Rydberg blockade on a king's graph with vacancies (13 atoms), at detuning Δ = 4

13 atoms sit on a square grid of spacing 1 (dots are empty):
  .  1  2  3
  4  .  5  6
  .  7  8  9
 10 11 12 13
A radius of 1.6 blockades 28 pairs. No such pair may be doubly excited. In units of half the Rabi frequency, H = −Σ σˣᵢ − Δk on the allowed configurations, where k counts excited atoms and Δ = 4. Bound the lowest energy E₀.

Bounds, including those on Hψ/ψ, ⟨k⟩ and the cliques' levels, are rounded outwards (lower ones down, upper ones up). Widths come from the printed bounds.

Keeping the blockade only inside the cliques {1,4}, {2,3,5,6}, {7,10,11}, {8,9,12,13} enlarges the space, which can only lower the energy. Each clique is then a superatom whose drive grows as √size, with lowest level −(4 + √(16 + 4×4))/2 > −4.829, −(4 + √(16 + 4×3))/2 > −4.646 and −(4 + √(16 + 4×2))/2 > −4.45, so E₀ ≥ −2×4.829 − 4.646 − 4.45 = −18.754.

Off-diagonal elements are ≤ 0, so E₀ ≥ min Hψ/ψ for any ψ > 0 (Barta). The N(k) configurations with k excitations leave at most F(k) atoms free to be excited. Take ψ = 1.2ᵏ. Then Hψ/ψ (last column) is lowest for an excited set that leaves the most free:
k | N | such a set | its free atoms | F | −k/1.2 − 4k − 1.2F ≥
0 | 1 | {} | {1…13} | 13 | −15.6
1 | 13 | {4} | {2,3,5,6,8…13} | 10 | −16.84
2 | 50 | {4,10} | {2,3,5,6,8,9,12,13} | 8 | −19.27
3 | 69 | {1,3,10} | {8,9,12,13} | 4 | −19.3
4 | 30 | {1,3,7,9} | {} | 0 | −19.34
So this ψ gives E₀ ≥ −19.34. From above, ψ = 2.3ᵏ weights the rows by N×5.29ᵏ ≈ 1, 68.8, 1399, 10,214, 23,493. The unrounded weights give ⟨k⟩ ≥ 3.624, so E₀ ≤ −(4 + 2/2.3)⟨k⟩ ≤ −17.64.

Now let ψ be any function of k. Barta gives E₀ ≥ −19.29 if every ratio r(k) = ψ(k+1)/ψ(k) has F(k)r(k) ≤ 19.29 − 4k − k/r(k−1). Rounding each down:
  r(0) = 19.29/13 → 1.483
  r(1) = (19.29 − 4 − 1/1.483)/10 → 1.461
  r(2) = (19.29 − 8 − 2/1.461)/8 → 1.24
  r(3) = (19.29 − 12 − 3/1.24)/4 → 1.217
and finally 19.29 − 16 − 4/1.217 ≈ 0.0032 ≥ 0. This is a tridiagonal eigenproblem with squared off-diagonals (k+1)F(k) = 13, 20, 24, 16. Rayleigh's upper bound replaces F(k) by its mean (k+1)N(k+1)/N(k), giving 13, 2²×50/13 ≈ 15.4, 3²×69/50 ≈ 12.4, 4²×30/69 ≈ 6.96.

Or each excited atom brings its own factor:
atoms | neighbours | factor | true occupation ≈
4 | 4: {1,7} | 2.25 | 0.72
10 | 10: {7,11} | 1.76 | 0.75
1 | 1: {2,4,5} | 2.17 | 0.20
3 | 3: {2,5,6} | 1.25 | 0.47
13 | 13: {8,9,12} | 1.34 | 0.45
2 | 2: {1,3,5,6} | 1.22 | 0.19
11 | 11: {7,8,10,12} | 1.42 | 0.15
6 | 6: {2,3,5,8,9} | 1.2 | 0.14
9 | 9: {5,6,8,12,13} | 1.29 | 0.14
12 | 12: {7,8,9,11,13} | 1.14 | 0.20
7 | 7: {4,5,8,10,11,12} | 1.42 | 0.02
5 | 5: {1,2,3,6,7,8,9} | 1.18 | 0.08
8 | 8: {5,6,7,9,11,12,13} | 1.1 | 0.08
Of the 163 configurations, none is worse than the first of these three:
  {4,11,13} excited, {2,3,5,6} free: −12 − 1/2.25 − 1/1.42 − 1/1.34 − 1.22 − 1.25 − 1.18 − 1.2 ≥ −18.745
  {1,6,11,13} excited, none free: −16 − 1/2.17 − 1/1.2 − 1/1.42 − 1/1.34 ≥ −18.745
  {1,6,7,13} excited, none free: −16 − 1/2.17 − 1/1.2 − 1/1.42 − 1/1.34 ≥ −18.745
So E₀ ≥ −18.745, against −19.34 with one factor.

Barta's and Rayleigh's bounds, each optimized separately, with parameters counted after symmetry and widths relative to the 2.0767 that driving provably gains below −16:
  ψ(k), from the two tridiagonal eigenvalues (4 parameters): [−19.2872, −17.6592], 78%
  a factor per excited atom (13 parameters): [−18.7407, −17.9961], 36%
  × a function of k (16 parameters): [−18.7206, −17.9975], 35%
  × a factor per free atom (26 parameters, 0.1 s): [−18.1912, −18.0723], 5.7%
  × pair factors at distance 2 in the blockade graph (50 parameters, 0.1 s): [−18.1558, −18.0741], 3.9%
  eigenvector (all 163 configurations): [−18.0768, −18.0767]

Eigenvectors also give E₀ ≥ −17.1849 at Δ = 3.75 and −18.9781 at 4.25. By concavity in Δ, the ground state's ⟨k⟩ lies between 4(18.0767 − 17.1849) = 3.5672 and 4(18.9781 − 18.0767) = 3.6056. So a measurement finds one of the 30 maximum independent sets with probability ≥ ⟨k⟩ − 3 ≥ 0.5672 (numerically 0.65).